Five pairs in 10 levels of a triaxial oscillator, with a coupling of finite range in energy

A grain has 10 twofold levels at ε₁, …, ε₁₀ = 0, 0.4, 2.2, 3.7, 4.5, 5.6, 7.1, 7.5, 7.9, 9. With b_i† creating a pair in level i and n_i = b_i†b_i = 0 or 1, H = Σ 2ε_i n_i − Σ G_ij b_i†b_j, where G_ij = 0.4 for |i − j| ≤ 4 and 0 beyond. Bound the lowest energy E of 10 electrons that are all paired (252 states).

Bounds are rounded outwards (lower ones down, upper ones up). Gaps come from the printed numbers.

The best single filling of five levels gives E ≤ 21.6 − 2 = 19.6. Second-order perturbation theory lowers that by 0.4²/2.2 + 0.4²/3.8 + 0.4²/5.2 + 0.4²/6 + … (10 terms) ≈ 0.296, to 19.304, which the bounds below show to be over E. ⟨H⟩ is linear in the positive matrix P_ij = ⟨b_i†b_j⟩ of trace 5, and a single pair's energies are ≥ −0.72, 0.52, 3.95, 6.91, …, so E ≥ 5·(−0.72) = −3.60. Yang's cap of 5·6/10 = 3 on P's eigenvalues gives E ≥ 3·(−0.72) + 2·0.52 ≥ −1.12.

Projected BCS gives E ≤ 19.1815 and diagonalization gives E ≤ 19.1585, a gain of 0.4415 on the single filling, and gaps are shares of that. Minimizing ⟨H⟩ under more and more conditions that every state obeys (⪰ 0 marks a Gram matrix) gives lower bounds:
(1) P ⪰ 0, ⟨n_i⟩ ≤ 1 and Σ⟨n_i⟩ = 5 (55 moments, 20 ms): E ≥ 10.5458, gap 1951%. This optimum has |P(1,2)| = 1.00, above √((1 − ⟨n₁⟩)(1 − ⟨n₂⟩)) = √((1 − 1.00)(1 − 1.00)), which (2) forbids.
(2) Holes, ⟨b_i b_j†⟩ ⪰ 0 (55 moments, 20 ms): E ≥ 19.1232, gap 8.0%.
(3) Positive density matrices for all 45 sets of two levels (100 moments, 80 ms): E ≥ 19.1232, no gain to these digits.
(4) ⟨n_i n_j⟩ ⪰ 0 and Σ_j ⟨n_i n_j⟩ = 5⟨n_i⟩ (100 moments, 80 ms): E ≥ 19.1452, gap 3.0%.
(5) The 20 matrices ⟨m b_i†b_j + (1 − m) b_j b_i†⟩ ⪰ 0, with m = n_k or 1 − n_k and i, j ≠ k (100 moments, 0.1 s): E ≥ 19.1452, no gain to these digits.
(6) Both halves of (5) separately, with Σ_(k≠i,j) ⟨n_k b_i†b_j⟩ = 4 P_ij for i ≠ j (460 moments, 0.3 s): E ≥ 19.1501, gap 1.9%.
At (5), dropping (2) gives 19.1390, (3) gives 19.1232 and (4) gives 19.1343.

Some of the moments at some of these optima (uncertified), beside the trial states':
optimum | (1) | (2) | (4) | (6) | projected BCS | diagonalization
⟨n₁⟩ | 1.00 | 1.00 | 1.00 | 1.00 | 1.00 | 1.00
⟨n₂⟩ | 1.00 | 1.00 | 1.00 | 1.00 | 1.00 | 1.00
⟨n₃⟩ | 1.00 | 0.99 | 0.99 | 0.99 | 0.99 | 0.99
⟨n₄⟩ | 1.00 | 0.95 | 0.96 | 0.96 | 0.96 | 0.96
⟨n₅⟩ | 0.79 | 0.89 | 0.91 | 0.91 | 0.91 | 0.91
⟨n₆⟩ | 0.16 | 0.12 | 0.10 | 0.10 | 0.10 | 0.10
⟨n₇⟩ | 0.04 | 0.03 | 0.03 | 0.03 | 0.02 | 0.02
⟨n₈⟩ | 0.02 | 0.02 | 0.02 | 0.02 | 0.01 | 0.02
⟨n₉⟩ | 0.01 | 0.01 | 0.01 | 0.01 | 0.01 | 0.01
⟨n₁₀⟩ | 0.0008 | 0.001 | 0.0009 | 0.0009 | 0.0008 | 0.0008
P(5,1) | 0.89 | 0.01 | 0.01 | 0.01 | 0.01 | 0.01
P(5,4) | 0.89 | 0.07 | 0.06 | 0.06 | 0.06 | 0.05
P(5,6) | 0.35 | 0.27 | 0.24 | 0.24 | 0.24 | 0.23
P(5,7) | 0.17 | 0.13 | 0.12 | 0.11 | 0.12 | 0.11
P(5,10) | 0.02 | 0.03 | 0.02 | 0.02 | 0.02 | 0.02
P's top eigenvalue | 5.00 | 1.20 | 1.16 | 1.15 | 1.15 | 1.15

So E is 19.1501 to 19.1585, with the lower bound from step (6), whose own certificate isn't printed. Other sectors are bounded by separate runs of step (6) and of the trial states. With levels 5 and 6 blocked by single electrons (energy 4.5 + 5.6) and four pairs in the rest, the total is 21.0337 to 21.0338. Breaking that pair changes the energy by 1.8752 to 1.8837, against 1.1 without interaction. With levels 4 and 6 blocked by single electrons (energy 3.7 + 5.6) and four pairs in the rest, the total is 21.7869 to 21.7870. Breaking that pair changes the energy by 2.6284 to 2.6369, against 1.9 without interaction.